From D towards DQG, one inequality at a time: HBN, (7e, 8o)

The model geometry is linear, with these bond lengths in Å: B–N 1.31; B–H 1.19. H is the Coulomb Hamiltonian of 7 electrons in the 8 natural orbitals of a ²B₁ CASSCF/cc-pVDZ solution, with 3 inner orbitals (3 a₁) kept full. This finite model is defined by its integrals in double precision, and its lower bounds say nothing about the continuum.

Orbitals (C2v labels; main atomic weights):
1 (a₁): σ(B–H); H 1s 40%, B 2s 38%
2 (a₁): σ(B–N); N 2p 56%, B 2p 29%
3 (b₂): π(B–N); N 2p 64%, B 2p 36%
4 (b₁): π(B–N); N 2p 72%, B 2p 27%
5 (b₂): π*(B–N); B 2p 61%, N 2p 35%
6 (a₁): σ*(B–N, B–H); B 2s 53%, H 1s 21%
7 (b₁): π*(B–N); B 2p 67%, N 2p 27%
8 (a₁): σ*(B–N, B–H); B 2p 42%, H 1s 31%, non-valence 11%

The determinant Φ with occupations |22210000⟩ and unpaired spins up lies at −79.6346 hartree. E is H's lowest doublet eigenvalue, in millihartree (mEh) from there, and −E will be called the correlation energy. Starting from the D lower bound, how much does each short violated inequality of type Q or G buy?

Energy bounds are rounded outwards (lower ones down, upper ones up). The gaps and percentages that follow come from the printed numbers.

⟨H⟩ is linear in the one- and two-electron density matrices (the moments), so its minimum under conditions that every state obeys is a lower bound, here certified in interval arithmetic. The minimizing moments are called the optimum. With annihilators a, occupations n = a†a and their total N, ⟨B†B⟩ ≥ 0 for any linear combination B of monomials aa (D), a†a† (Q) or a†a (G). With S_z = S = 1/2, the sum rules are ⟨X(N↑ − 4)⟩ = ⟨X(N↓ − 3)⟩ = ⟨XS₊⟩ = 0 for X = 1 or a†a.

Full CI (588 ²B₁ functions) gives a state Ψ with the leading weights |22210000⟩ 0.939, |22012000⟩ 0.017, |22101010⟩ 0.012, |21111100⟩ 0.0060, |21200110⟩ 0.0031, |11210101⟩ 0.0025 and occupations 1.979, 1.976, 1.938, 0.983, 0.061, 0.029, 0.020, 0.013. Another doublet lies only about 2.4 mEh higher, so an optimum may resemble a mixture of states more than Ψ. Ψ proves E ≤ −98.49 and is numerically exact, so a lower bound's gap to that is its own slack. D gives E ≥ −3741.3, a gap of 3699% of the correlation energy, and DQG gives E ≥ −116.10 (18%, in 0.5 s). Each step below finds a few monomials that expose a violation in the last optimum, imposes the condition on all their combinations (a small block of its matrix), and minimizes again. Progress is given as a share of the way from D to DQG. Moments are uncertified, and those of the D optimum include the occupations 3.326, 3.186, 0.002, 0.002, 0.002, 0.386, 0.002, 0.094.

Step 1. The optimum violates G on orbitals 1 [σ(B–H)] and 2 [σ(B–N)]. For B = a†₁↑a₂↑, B†B = (1−n₁↑)n₂↑ = n₂↑ − n₁↑n₂↑ has the mean 0.010 in Ψ, but −3.351 in that optimum. Then E ≥ −3168.5, up by 572.8, and 16% of the way.

Step 2. The optimum violates G on orbitals 1 [σ(B–H)] and 2 [σ(B–N)]. For B = a†₁↑a₂↓, B†B = (1−n₁↑)n₂↓ = n₂↓ − n₁↑n₂↓ has the mean 0.008 in Ψ, but −2.253 in that optimum. Then E ≥ −2958.7, up by 209.8, and 22% of the way.

Step 3. The optimum violates G on orbitals 1 [σ(B–H)] and 2 [σ(B–N)]. For B = a†₂↑a₁↓, B†B = n₁↓(1−n₂↑) = n₁↓ − n₁↓n₂↑ has the mean 0.010 in Ψ, but −1.582 in that optimum. Then E ≥ −2871.8, up by 86.9, and 24% of the way.

Step 4. The optimum violates G on orbitals 1 [σ(B–H)] and 3 [π(B–N)]. For B = a†₁↑a₃↑, B†B = (1−n₁↑)n₃↑ = n₃↑ − n₁↑n₃↑ has the mean 0.010 in Ψ, but −1.251 in that optimum. Then E ≥ −2871.1, up by 0.7, and 24% of the way.

Step 5. The optimum violates G on orbitals 1 [σ(B–H)] and 4 [π(B–N)]. For B = a†₁↑a₄↑, B†B = (1−n₁↑)n₄↑ = n₄↑ − n₁↑n₄↑ has the mean 0.010 in Ψ, but −1.352 in that optimum. Then E ≥ −2812.6, up by 58.5, and 26% of the way.

Step 6. The optimum violates G on orbitals 1 [σ(B–H)] and 2 [σ(B–N)]. Take B₁ = a†₁↓a₂↑ and B₂ = a†₂↓a₁↑.
rounded mean of | Ψ | after step 5
B₁†B₁ = (1−n₁↓)n₂↑ = n₂↑ − n₁↓n₂↑ | 0.009 | −0.151
B₂†B₂ = n₁↑(1−n₂↓) = n₁↑ − n₁↑n₂↓ | 0.011 | −0.250
B₁†B₂ = a†₂↑a₁↓a†₂↓a₁↑ = −a†₂↑a†₂↓a₁↓a₁↑ | −0.003 | 1.275
The last column's −0.250 for B₂ is already impossible, and the cross term makes it worse. For B = B₁ − B₂, ⟨B†B⟩ = −0.151 − 0.250 − 2×1.275 = −2.951, against 0.026 in Ψ. Then E ≥ −2661.1, up by 151.5, and 30% of the way.

Step 7. The optimum violates G on orbitals 1 [σ(B–H)] and 3 [π(B–N)]. For B = a†₁↓a₃↑, B†B = (1−n₁↓)n₃↑ = n₃↑ − n₁↓n₃↑ has the mean 0.009 in Ψ, but −1.374 in that optimum. Then E ≥ −2643.1, up by 18.0, and 30% of the way.

Step 8. The optimum violates G on orbitals 1 [σ(B–H)] and 4 [π(B–N)]. For B = a†₁↓a₄↑, B†B = (1−n₁↓)n₄↑ = n₄↑ − n₁↓n₄↑ has the mean 0.010 in Ψ, but −1.562 in that optimum. Then E ≥ −2545.4, up by 97.7, and 33% of the way.

Step 9. The optimum violates G on orbitals 1 [σ(B–H)], 2 [σ(B–N)], 3 [π(B–N)] and 5 [π*(B–N)]. Take B₁ = a†₂↑a₅↑ and B₂ = a†₁↑a₃↑.
rounded mean of | Ψ | after step 8
B₁†B₁ = (1−n₂↑)n₅↑ = n₅↑ − n₂↑n₅↑ | 0.002 | 0.452
B₂†B₂ = (1−n₁↑)n₃↑ = n₃↑ − n₁↑n₃↑ | 0.010 | 0.000
B₁†B₂ = a†₅↑a₂↑a†₁↑a₃↑ = −a†₁↑a†₅↑a₃↑a₂↑ | 0.000 | 1.587
In the last column B₂ has a mean square of about zero, which by Cauchy–Schwarz leaves no room for such a cross term. For B = B₁ − B₂, ⟨B†B⟩ = 0.452 + 0.000 − 2×1.587 = −2.722, against 0.012 in Ψ. Then E ≥ −2505.3, up by 40.1, and 34% of the way.

Step 10. The optimum violates G on orbitals 2 [σ(B–N)] and 4 [π(B–N)]. For B = a†₄↑a₂↓, B†B = n₂↓(1−n₄↑) = n₂↓ − n₂↓n₄↑ has the mean 0.015 in Ψ, but −1.092 in that optimum. Then E ≥ −2464.5, up by 40.8, and 35% of the way.

Some later steps, taken in the same way:
step | type | the block's lowest eigenvalue | E ≥ | of the way | gap over −E
15 | G | −0.88 | −1931.3 | 50% | 1861%
20 | G | −0.49 | −1602.1 | 59% | 1527%
30 | G | −0.35 | −1537.0 | 61% | 1461%
40 | G | −0.33 | −1449.5 | 63% | 1372%

At step 10, withdrawing the block of step 1, 2, 3, 4, 5, 6, 7, 8, 9 or 10 would cost 159.0, under 0.1, 2.4, under 0.1, 41.9, 249.8, 44.6, 178.2, 80.9 or 40.8 mEh. After step 40, the whole matrices still have an eigenvalue of −0.86 in Q and −2.7 in G.